Is the CCSD density matrix that of any state? Formaldonitrone (H₂CNHO) with N–H3 at 2.1 Å, (8e, 8o)

The model geometry is planar Cs, with these bond lengths in Å: C–N 1.30; N–O 1.24; C–H1 1.08; C–H2 1.08; N–H3 1.03. Angles: O–N–C 129°, H1–C–N 118°, H2–C–N 118°, H3–N–C 115°. Dihedral: H1–C–N–O 0°. From there N–H3 is set to 2.1 Å, the pieces moving rigidly. H is the Coulomb Hamiltonian of 8 electrons in the 8 natural orbitals of a ¹A′ CASSCF/cc-pVDZ solution, with 8 inner orbitals (7 a′, 1 a″) kept full. This finite model is defined by its integrals in double precision, and its lower bounds say nothing about the continuum.

Orbitals (Cs labels; main atomic weights):
1 (a′): σ(C–N, C–H2); C 2s 26%, N 2p 23%, H2 1s 20%
2 (a′): σ(C–N, C–H2); C 2p 48%, H2 1s 22%
3 (a″): π(C–N); C 2p 50%, N 2p 46%
4 (a′): mixed; H3 1s 51%, O 2p 40%
5 (a′): σ*(N–H3); H3 1s 46%, O 2p 32%
6 (a″): π*(C–N); C 2p 49%, N 2p 44%
7 (a′): σ*(C–N, C–H2); C 2s 35%, C 2p 17%, H2 1s 15%
8 (a′): σ*(C–N, C–H2); C 2p 42%, H2 1s 39%

The determinant Φ with occupations |22220000⟩ lies at −168.6141 hartree. E is H's lowest singlet eigenvalue, in millihartree (mEh) from there, and −E will be called the correlation energy. Which positivity conditions do the CCSD moments break, and does that take the CCSD energy below E?

Energy bounds are rounded outwards (lower ones down, upper ones up), and the Hartree–Fock, MP2, CCSD and CCSD(T) energies towards E. The bounds' gaps, and the percentages that follow, come from the printed numbers.

⟨H⟩ is linear in the one- and two-electron density matrices (the moments), so its minimum under conditions that every state obeys is a lower bound, here certified in interval arithmetic. The minimizing moments are called the optimum. With annihilators a, occupations n = a†a and their total N, ⟨B†B⟩ ≥ 0 for any linear combination B of monomials aa (D), a†a† (Q) or a†a (G). For aaa (T1) or a†aa (T2), the three-electron terms cancel in ⟨B†B + BB†⟩ ≥ 0. The moments are spin-invariant, and obey the sum rules ⟨X(N − 8)⟩ = ⟨XS_z⟩ = 0 for X = 1 or a†a.

Full CI (924 ¹A′ functions) gives a state Ψ with the leading weights |22220000⟩ 0.686, |22202000⟩ 0.253, |22020200⟩ 0.025, |22002200⟩ 0.0092, |12120110⟩ 0.0037, |11220011⟩ 0.0028. Ψ proves E ≤ −214.678 and is numerically exact, so a lower bound's gap to that is its own slack. MP2, CCSD (iterated from the CISD amplitudes) and CCSD(T) are floating-point values for the same H, on the restricted Hartree–Fock solution that Φ relaxes to. Its HOMO–LUMO gap is 0.31 hartree. In mEh from Φ, it lies at −2.002, MP2 at −141.678, CCSD at −212.999 and CCSD(T) at −214.852.

The CCSD moments are symmetrized matrix elements between its left (Λ) and right states. They obey the sum rules and give its energy, but since the two states differ, squares need not be positive. Like the optima, they are uncertified. In this selection, n with no arrow counts both spins, and S is an orbital's spin.
rounded mean of | Ψ | CCSD | DQG+T1+T2 | DQG
n₁ | 1.983 | 1.984 | 1.983 | 1.980
n₂ | 1.979 | 1.980 | 1.979 | 1.976
n₃ | 1.916 | 1.916 | 1.915 | 1.901
n₄ | 1.459 | 1.465 | 1.459 | 1.460
n₅ | 0.541 | 0.535 | 0.541 | 0.541
n₆ | 0.084 | 0.083 | 0.085 | 0.098
n₇ | 0.021 | 0.020 | 0.021 | 0.023
n₈ | 0.017 | 0.017 | 0.017 | 0.020
a†₅↑a†₅↓a₄↓a₄↑ | −0.443 | −0.442 | −0.442 | −0.442
a†₆↑a†₆↓a₃↓a₃↑ | −0.182 | −0.182 | −0.182 | −0.188
a†₈↑a†₈↓a₂↓a₂↑ | −0.052 | −0.051 | −0.052 | −0.059
S₃·S₆ | −0.006 | −0.006 | −0.006 | −0.004

An eigenvalue is the least value of a condition's mean square over B with coefficients of norm 1. For the CCSD moments:
condition | eigenvalue | its operator B
D | −0.00031 | 0.54 a₆↓a₅↑ − 0.54 a₆↑a₅↓ + 0.41 a₇↓a₆↑ − 0.41 a₇↑a₆↓ − 0.21 a₈↓a₆↑ + …
Q | −0.00031 | 0.54 a†₃↑a†₄↓ − 0.54 a†₃↓a†₄↑ − 0.36 a†₁↑a†₃↓ + 0.36 a†₁↓a†₃↑ − 0.29 a†₂↑a†₃↓ + …
G | −0.0011 | 0.40 a†₄↑a₅↑ + 0.40 a†₄↓a₅↓ − 0.36 a†₃↑a₆↑ − 0.36 a†₃↓a₆↓ + 0.24 a†₅↑a₄↑ + …
T1 | −0.00007 | 0.66 a₆↑a₅↑a₄↓ − 0.65 a₆↑a₅↓a₄↑ − 0.24 a₆↓a₆↑a₃↑ + 0.14 a₆↑a₅↓a₁↑ − 0.12 a₆↑a₅↑a₁↓ + …
T2 | −0.0074 | 0.56 a†₄↓a₅↓a₅↑ − 0.47 n₅↑a₄↑ − 0.47 n₅↓a₄↑ + 0.34 n₄↓a₄↑ − 0.16 n₆↓a₄↑ + …

CCSD violates D, for example on orbitals 3 [π(C–N)], 6 [π*(C–N)] and 7 [σ*(C–N, C–H2)]. Take B₁ = a₃↓a₃↑, B₂ = a₆↓a₆↑ and B₃ = a₇↓a₇↑.
rounded mean of | Ψ | CCSD
B₁†B₁ = n₃↑n₃↓ | 0.95101 | 0.95147
B₂†B₂ = n₆↑n₆↓ | 0.03518 | 0.03504
B₃†B₃ = n₇↑n₇↓ | 0.00379 | 0.00354
B₁†B₂ = a†₃↑a†₃↓a₆↓a₆↑ | −0.18185 | −0.18226
B₁†B₃ = a†₃↑a†₃↓a₇↓a₇↑ | −0.01717 | −0.01706
B₂†B₃ = a†₆↑a†₆↓a₇↓a₇↑ | 0.00411 | 0.00414
For B = 2B₁ + 11B₂ − 3B₃, the last column gives ⟨B†B⟩ = 4×0.95147 + 121×0.03504 + 9×0.00354 − 44×0.18226 + 12×0.01706 − 66×0.00414 = −0.01038, against 0.02831 in Ψ.

CCSD violates Q, for example on orbitals 1 [σ(C–N, C–H2)], 4 [mixed] and 5 [σ*(N–H3)]. Take B₁ = a†₅↑a†₅↓, B₂ = a†₄↑a†₄↓ and B₃ = a†₁↑a†₄↓.
rounded mean of | Ψ | CCSD
B₁†B₁ = (1−n₅↑)(1−n₅↓) = 1 − n₅↑ − n₅↓ + n₅↑n₅↓ | 0.72859 | 0.73146
B₂†B₂ = (1−n₄↑)(1−n₄↓) = 1 − n₄↑ − n₄↓ + n₄↑n₄↓ | 0.26959 | 0.26680
B₃†B₃ = (1−n₁↑)(1−n₄↓) = 1 − n₁↑ − n₄↓ + n₁↑n₄↓ | 0.00234 | 0.00008
B₁†B₂ = a₅↓a₅↑a†₄↑a†₄↓ = a†₄↑a†₄↓a₅↓a₅↑ | −0.44262 | −0.44166
B₁†B₃ = a₅↓a₅↑a†₁↑a†₄↓ = a†₁↑a†₄↓a₅↓a₅↑ | 0.00210 | 0.00296
B₂†B₃ = −(1 − n₄↓)a†₁↑a₄↑ | −0.00085 | −0.00160
For B = 3B₁ + 5B₂ − 6B₃, the last column gives ⟨B†B⟩ = 9×0.73146 + 25×0.26680 + 36×0.00008 − 30×0.44166 − 36×0.00296 + 60×0.00160 = −0.00434, against 0.07810 in Ψ.

CCSD violates G, for example on orbitals 3 [π(C–N)], 4 [mixed], 5 [σ*(N–H3)], 6 [π*(C–N)] and 7 [σ*(C–N, C–H2)]. Take B₁ = a†₆↓a₄↓, B₂ = a†₃↑a₇↑ and B₃ = a†₃↑a₅↑.
rounded mean of | Ψ | CCSD
B₁†B₁ = n₄↓(1−n₆↓) = n₄↓ − n₄↓n₆↓ | 0.69899 | 0.69095
B₂†B₂ = (1−n₃↑)n₇↑ = n₇↑ − n₃↑n₇↑ | 0.00239 | 0.00189
B₃†B₃ = (1−n₃↑)n₅↑ = n₅↑ − n₃↑n₅↑ | 0.01158 | 0.00040
B₁†B₂ = a†₄↓a₆↓a†₃↑a₇↑ = −a†₃↑a†₄↓a₇↑a₆↓ | −0.00343 | −0.00358
B₁†B₃ = a†₄↓a₆↓a†₃↑a₅↑ = a†₃↑a†₄↓a₆↓a₅↑ | −0.01462 | −0.01709
B₂†B₃ = (1 − n₃↑)a†₇↑a₅↑ | −0.00022 | −0.00026
For B = B₁ + 6B₂ + 31B₃, the last column gives ⟨B†B⟩ = 0.69095 + 36×0.00189 + 961×0.00040 − 12×0.00358 − 62×0.01709 − 372×0.00026 = −0.05587, against 10.88397 in Ψ.

CCSD violates T2, for example on orbitals 3 [π(C–N)], 4 [mixed] and 5 [σ*(N–H3)]. Take B₁ = a†₅↓a₄↓a₄↑, B₂ = n₃↑a₅↑ and B₃ = n₅↓a₅↑, with {B₁†, B₂} = 0 (braces are anticommutators).
rounded mean of | Ψ | CCSD
{B₁†, B₁} = n₄↑n₄↓(1−n₅↓) + (1−n₄↑)(1−n₄↓)n₅↓ = n₅↓ + n₄↑n₄↓ − n₄↑n₅↓ − n₄↓n₅↓ | 0.9976 | 0.9979
{B₂†, B₂} = n₃↑n₅↑ + n₃↑(1−n₅↑) | 0.9579 | 0.9581
{B₃†, B₃} = n₅↑n₅↓ + (1−n₅↑)n₅↓ | 0.2704 | 0.2677
{B₁†, B₃} = a†₄↑a†₄↓a₅↓a†₅↓a₅↓a₅↑ = a†₄↑a†₄↓a₅↓a₅↑ | −0.4426 | −0.4417
{B₂†, B₃} = n₃↑n₅↑n₅↓ + n₃↑(1−n₅↑)n₅↓ = n₃↑n₅↓ | 0.2588 | 0.2674
For B = 3B₁ − 2B₂ + 7B₃, the last column gives ⟨B†B + BB†⟩ = 9×0.9979 + 4×0.9581 + 49×0.2677 − 42×0.4417 − 28×0.2674 = −0.1078, against 0.2240 in Ψ.

The lower bounds L are:
conditions | L | gap over −E | seconds
DQ | −1056.488 | 392% | 0.4
DQG | −224.811 | 4.7% | 0.5
DQG+T1 | −217.851 | 1.5% | 1.1
DQG+T1+T2 | −215.096 | 0.19% | 8.2
Each comes with an identity ⟨H⟩ − L = a sum of squares, which holds for any moments that obey the sum rules. Split by condition, the certificates found give, in mEh:
certificate | moments | D | Q | G | T1 | T2 | rounding | ⟨H⟩ − L
DQ | Ψ | 506.951 | 334.857 | – | – | – | 0.002 | 841.810
DQ | CCSD | 508.243 | 335.246 | – | – | – | 0.000 | 843.489
DQG | Ψ | 1.201 | 1.052 | 7.878 | – | – | 0.002 | 10.133
DQG | CCSD | 1.072 | 0.950 | 9.790 | – | – | 0.000 | 11.812
DQG+T1 | Ψ | 0.135 | 0.129 | 1.543 | 1.366 | – | 0.000 | 3.173
DQG+T1 | CCSD | 0.090 | 0.066 | 3.317 | 1.378 | – | 0.001 | 4.852
DQG+T1+T2 | Ψ | 0.001 | 0.003 | 0.121 | 0.000 | 0.291 | 0.002 | 0.418
DQG+T1+T2 | CCSD | 0.003 | 0.002 | 0.476 | 0.000 | 1.615 | 0.001 | 2.097

CCSD is at least 1.679 mEh above E (about 0.78% of −E), although no state has its moments. CCSD(T) lies within the last pair of printed bounds, which do not say on which side of E it is. MP2 is at least 73.000 mEh above E (about 34% of −E).